Moment hierarchy for the spin-1/2 Heisenberg model on a four-coordinated tetragonal net, J = (1, 1, 0.4)

Spins 1/2 sit on an infinite four-coordinated tetragonal net. Its 3D cell has eight sites (A1 to A8), and A6(0,1,−1) is A6 shifted by (0,1,−1) cells. Each cell's 16 bonds form three symmetry classes:
class 1, J₁ = 1: A1–A2, A1–A3, A2–A5, A3–A5, A4–A6, A4–A8, A6–A7, A7–A8 (making squares)
class 2, J₂ = 1: A1–A6(0,1,−1), A2–A7(1,1,0), A3–A4, A5–A8(1,0,−2) (making dimers)
class 3, J₃ = 0.4: A1–A8(1,1,−1), A2–A4(1,0,−1), A3–A7(0,1,0), A5–A6(0,0,−1) (making dimers)
H = Σ J Sᵢ·Sⱼ counts each bond once, with ħ = 1. Bound the ground-state energy per site, e.

Bounds and proved ranges are rounded outwards (lower ends down, upper ends up), and a tiny safety margin can shift even round values. Gaps and percentages come from the printed numbers.

Let c₁, c₂, c₃ be the means of ⟨S·S⟩ over each class. Then e = c₁ + 0.5 c₂ + 0.2 c₃. Squares give a first bound. Their four-spin terms cancel by S×S = iS, and an unbonded pair is given its extreme S·S.
Let S be A1's spin, and L₁ the sum over A2, A3, L₂ the spin of A6(0,1,−1) and L₃ the spin of A8(1,1,−1). For U = −2.62 S − 0.5 L₁ − 0.5 L₂ − 0.17 L₃ + iS×(L₁ + L₂ + 0.35 L₃) and V = 1.31 + S·(L₁ + L₂ + 0.35 L₃),
  0 ≤ U†·U + V² = 6.8644 + 8.48 S·L₁ + 8.48 S·L₂ + 3.4003 S·L₃ + L₁² + 2L₁·L₂ + 0.695 L₁·L₃ + L₂² + 0.695 L₂·L₃ + 0.120775 L₃².
On average S·L₁ = 2c₁, S·L₂ = c₂, S·L₃ = c₃, L₁² ≤ 2, L₁·L₂ ≤ 0.5, L₁·L₃ ≤ 0.5, L₂² = 0.75, L₂·L₃ ≤ 0.25 and L₃² = 0.75, so 16.96 c₁ + 8.48 c₂ + 3.4003 c₃ ≥ −1796197/160000.
Multiplying by 0.05896 gives e ≥ −0.6619 + R, with the remainder R = 0.00004 c₁ + 0.00002 c₂ − 0.00049 c₃ (rounded away from zero). Since c₁ ≥ −3/4, c₂ ≥ −3/4 and c₃ ≤ 1/4, R ≥ −0.00017. So e ≥ −0.6621.

Any state bounds e from above. These repeat a unit along the given cell vectors, perhaps with commuting or disjoint gates on top, so that interval arithmetic can evaluate them on the infinite lattice.
optimized unit | repeated by | e ≤
eight unentangled spins | (1,0,0) (0,1,0) (0,0,1) | −0.425 + 10⁻⁶
eight spins with 16 commuting gates exp(−iθSᶻSᶻ), one a bond, in local axes | (1,0,0) (0,1,0) (0,0,1) | −0.5581
one 16-site cluster | (1,0,0) (1,0,−2) (0,1,0) | −0.5468
one 16-site cluster joined by four 4-site gates | (1,0,0) (1,0,−2) (0,1,0) | −0.5716

The matrix ⟨P†Q⟩ over any list of operators is positive semidefinite in every state. A ground state averaged over symmetries keeps its energy, so entries can be equated under translations and 8 point operations, and many vanish or coincide by spin symmetries and time reversal. Optimizing over the remaining entries, or moments, is a semidefinite program, whose dual certificate is verified in interval arithmetic. The list is centred on A1, with 1 included, and reach is the sum of an operator's sites' distances from the centre, in bonds. For example, with A1, A2, A6(0,1,−1) as sites 0 to 2, the matrix's real part, summed over components, includes
P \ Q | S₀ | S₁ | S₂ | iS₀×S₁ | iS₀×S₂
S₀ | 3/4 | c₁ | c₂ | −c₁ | −c₂
S₁ | c₁ | 3/4 | ⟨S₁·S₂⟩ | c₁ | 0
S₂ | c₂ | ⟨S₁·S₂⟩ | 3/4 | 0 | c₂
iS₀×S₁ | −c₁ | c₁ | 0 | 3/8 − (1/2)c₁ | (1/2)⟨S₁·S₂⟩
iS₀×S₂ | −c₂ | 0 | c₂ | (1/2)⟨S₁·S₂⟩ | 3/8 − (1/2)c₂

rung | operators added (how many) | moments | e ≥ | relative gap to −0.5716 | uncertified c₁, c₂, c₃ | seconds
1 | Sᵢ to reach 1 (5) | 9 | −1.2751 | 123% | −0.750, −0.750, −0.750 | <0.1
2 | Sᵢ to reach 3 (43) | 173 | −1.2751 | 123% | −0.750, −0.750, −0.750 | <0.1
3 | Sᵢ·Sⱼ on bonds to reach 3 (16) | 241 | −0.8528 | 49% | −0.511, −0.511, −0.430 | <0.1
4 | Sᵢ×Sⱼ on bonds to reach 3 (16) | 376 | −0.6233 | 9.0% | −0.391, −0.382, −0.204 | 0.1
5 | rank-2 SᵢSⱼ on bonds to reach 3 (16) | 376 | −0.6233 | 9.0% | −0.391, −0.382, −0.204 | 0.1
6 | products of spins two steps apart to reach 2 (51) | 853 | −0.6141 | 7.4% | −0.390, −0.373, −0.189 | 0.6
7 | three-spin products to reach 2 (24) | 1066 | −0.6125 | 7.2% | −0.390, −0.368, −0.195 | 0.9
8 | Sᵢ·Sⱼ on bonds to reach 5 (48); Sᵢ×Sⱼ on bonds to reach 5 (48); rank-2 SᵢSⱼ on bonds to reach 5 (48); three-spin products to reach 4 (76) | 3613 | −0.6053 | 5.9% | −0.386, −0.360, −0.198 | 15
Rank 2 is the symmetric traceless part of the tensor product, and pairs two steps apart get all three products. Three-spin products live on connected triples, as Sᵢ(Sⱼ·Sₖ) and Sᵢ·(Sⱼ×Sₖ). The levels of a two-arm star require 2c₁ ≥ −1, but rungs 1, 2 and 3 have −1.500, −1.500 and −1.022. Rung 4 has −0.782.

Starting from rung 7's −0.6125, each group of operators is either dropped or extended by one shell, and the extensions' gains were used to choose rung 8:
operators | e ≥ if dropped | next reach (how many) | moments | e ≥ if extended
Sᵢ | −0.6328 | 4 (97) | 2268 | −0.6094
Sᵢ·Sⱼ on bonds | −0.6130 | 5 (48) | 1667 | −0.6123
Sᵢ×Sⱼ on bonds | −0.6267 | 5 (48) | 2268 | −0.6089
rank-2 SᵢSⱼ on bonds | −0.6125 | 5 (48) | 2869 | −0.6125
products of spins two steps apart | −0.6204 | not run | – | –
three-spin products | −0.6141 | 3 (72) | 1672 | −0.6100
Dropping Sᵢ costs most, 0.0203 or 50% of that rung's gap. Of the extensions that were run, that of Sᵢ×Sⱼ on bonds gains most, 0.0036 or 8.8% of that rung's gap. Adding Sᵢ·Sⱼ on bonds gained 0.4223 at first, but only 0.0005 of that is lost by dropping them now.

Rung 8 raises the −0.6621 worked out above to −0.6053, with a separate certificate that isn't printed. So −0.6053 ≤ e ≤ −0.5716, which is 0.1466 to 0.1803 below the unentangled state's −0.425. Quantum Monte Carlo on 768 sites at temperature 1/40 gives an uncertified −0.5795 ± 0.0001, 77% of the way from the lower bound to the upper. Minimizing and maximizing a mean under rung 7 and e ≤ −0.5716 bounds it too.
symmetry-averaged mean | rung 8, uncertified | best trial state | proved range
c₁ | −0.386 | −0.377 | −0.477 to −0.253
c₂ | −0.360 | −0.330 | −0.567 to −0.142
c₃ | −0.198 | −0.151 | −0.396 to 0.077
S·S on A1–A5 (2 steps) | 0.224 | not run | ≥ 0.077
S·S on A1–A7(0,1,0) (2 steps) | 0.155 | not run | −0.121 to 0.240
S·S on A1–A6(0,1,0) (3 steps) | −0.161 | not run | −0.366 to 0.221
S·S on A1–A2(0,0,−1) (3 steps) | −0.165 | not run | not run
S·S on A1–A4(0,1,0) (4 steps) | 0.162 | not run | not run

At other values of J₃, rung 7 and a state with commuting gates, its repeating unit and angles chosen afresh for each row, give these bounds, beside the rung's uncertified means:
J₃ | e ≥ | e ≤ | relative gap | c₁ | c₂ | c₃ | S·S on A1–A5
−0.2 | −0.5945 | −0.5278 | 13% | −0.40 | −0.37 | 0.08 | 0.22
0 | −0.5893 | −0.5191 | 14% | −0.40 | −0.37 | 0.00 | 0.22
0.2 | −0.5964 | −0.5371 | 11% | −0.40 | −0.37 | −0.12 | 0.22
0.6 | −0.6347 | −0.5820 | 9.1% | −0.38 | −0.36 | −0.25 | 0.22
0.8 | −0.6619 | −0.6091 | 8.7% | −0.37 | −0.35 | −0.30 | 0.22
1.2 | −0.7300 | −0.6731 | 8.5% | −0.34 | −0.33 | −0.38 | 0.21